Band bottom of a square array of antidots with plane group p4mm

A particle in the infinite continuum has H = −∇²/(4π²) + V. The cell is spanned by perpendicular vectors of length 1. With centres in fractional coordinates, V = 10 in discs of radius 0.09 centred at (1/4, 1/4), (1/4, 3/4), (3/4, 1/4) and (3/4, 3/4); V = 20 in a disc of radius 0.06 centred at (0, 0); and V = 0 elsewhere. Bound its least energy E₀.

Bounds are rounded outwards (lower ones down, upper ones up), and each term in a sum's upper bound is rounded up. Percentage widths come from the printed numbers.

The discs fill f = 4×π×0.09² ≈ 0.101788 and π×0.06² ≈ 0.0113097 of the cell. So ⟨V⟩ ≈ 1.24407, its variance is σ² ≈ 13.155, and 0 ≤ E₀ ≤ 1.245. Wave vectors are listed in the reciprocal basis, so exp(2πi G·r) is periodic for integers G = (h, j), and |G|² = h² + j². The ground state is periodic, and every wave but the constant has kinetic energy t = |G|² ≥ 1. Temple's bound fails, since 1 doesn't exceed ⟨V⟩. Capping all those t at 1 lowers H to 1 + V minus the projector on the constant. So E is a lower bound if 1 + V − E is positive, with harmonic mean at least 1. At E = 0.104 that mean is 1/(0.101788/10.896 + 0.0113097/20.896 + 0.8869023/0.896) ≈ 1.0003.

The Fourier coefficients are V(G) = Σ V f F S, where F = 2J₁(x)/x at x = 2π|G| × radius, and S is the mean of exp(−2πi G·r) over the centres. Let w sum |V(G)|² over a set of equivalent G, so that by Parseval the w total σ². Off the constant, H ≥ t, so by the Schur complement any E below 1 with Σ w/(t − E) ≤ ⟨V⟩ − E is a lower bound. Try E = −0.324, with F and w calculated from unrounded values:

G | count | t | x | F | S | w | w/(t + 0.324) ≤
(1, 0) | 4 | 1 | 0.57, 0.38 | 0.961, 0.982 | 0, 1 | 0.1975 | 0.1492
(1, 1) | 4 | 2 | 0.80, 0.53 | 0.922, 0.965 | 0, 1 | 0.1905 | 0.0820
(2, 0) | 4 | 4 | 1.13, 0.75 | 0.848, 0.931 | −1, 1 | 1.706 | 0.3946
(2, 1) | 8 | 5 | 1.26, 0.84 | 0.813, 0.914 | 0, 1 | 0.3418 | 0.0642
(2, 2) | 4 | 8 | 1.60, 1.07 | 0.713, 0.864 | 1, 1 | 3.392 | 0.4075
(3, 0) | 4 | 9 | 1.70, 1.13 | 0.681, 0.848 | 0, 1 | 0.147 | 0.0158
(3, 1) | 8 | 10 | 1.79, 1.19 | 0.650, 0.833 | 0, 1 | 0.2837 | 0.0275
(3, 2) | 8 | 13 | 2.04, 1.36 | 0.563, 0.786 | 0, 1 | 0.253 | 0.0190

The remaining 6.6435, or 51% of σ², has t ≥ 16 and adds at most 0.4070. The total, 1.5668, is under ⟨V⟩ − E ≥ 1.5680, so E₀ ≥ −0.324, which is worse than 0.104, and even than min V.

Now keep all waves below t = Λ, and write [g] for a function's matrix in them. Schur's bound subtracts ([V²] − [V]²)/(Λ − E) from [V]. Capping the kinetic energy at Λ replaces [V] by [1/(Λ + V − E)]⁻¹ − Λ + E, since a positive g is at least [1/g]⁻¹. Either way, E is a lower bound if t plus that matrix has no eigenvalue below E.

waves | Λ | Ritz (upper) | Schur | capped | width/(⟨V⟩ − E₀) | time
1 | 1 | 1.25 | −2.51 | 0.10 | 163% | 3 ms
9 | 4 | 1.05 | −2.38 | 0.32 | 104% | 3 ms
21 | 8 | 0.67 | −1.08 | 0.44 | 33% | 3 ms
69 | 25 | 0.549 | 0.508 | 0.518 | 4.4% | 8 ms
193 | 64 | 0.544 | 0.532 | 0.533 | 1.6% | 37 ms
593 | 193 | 0.5403 | 0.5382 | 0.5383 | 0.28% | 0.5 s

So 0.5383 ≤ E₀ ≤ 0.5403. The table's percentages take ⟨V⟩ − E₀ as 0.70377. From 69 waves on, the width falls about as Λ^−1.3. The Ritz state has kinetic energy 0.31, and 2.1% and 0.085% of its weight in the two sets of discs, which fill 10% and 1.1%.

Second-order perturbation theory has Σw/t ≈ 0.1975 + 0.0953 + 0.4265 + 0.0684 + 0.4240 + 0.0163 + 0.0284 + 0.0195, plus at most 0.4153. Its energy, in [−0.448, −0.031], is provably too low.

At other strengths:

V scaled by | ⟨V⟩ | capped, one wave | E₀ from 193 waves
−1 | −1.244 | −19.012 | [−6.39, −5.88]
0.25 | 0.311 | 0.084 | [0.2362, 0.2378]
1 | 1.244 | 0.104 | [0.533, 0.544]
4 | 4.976 | 0.110 | [0.773, 0.815]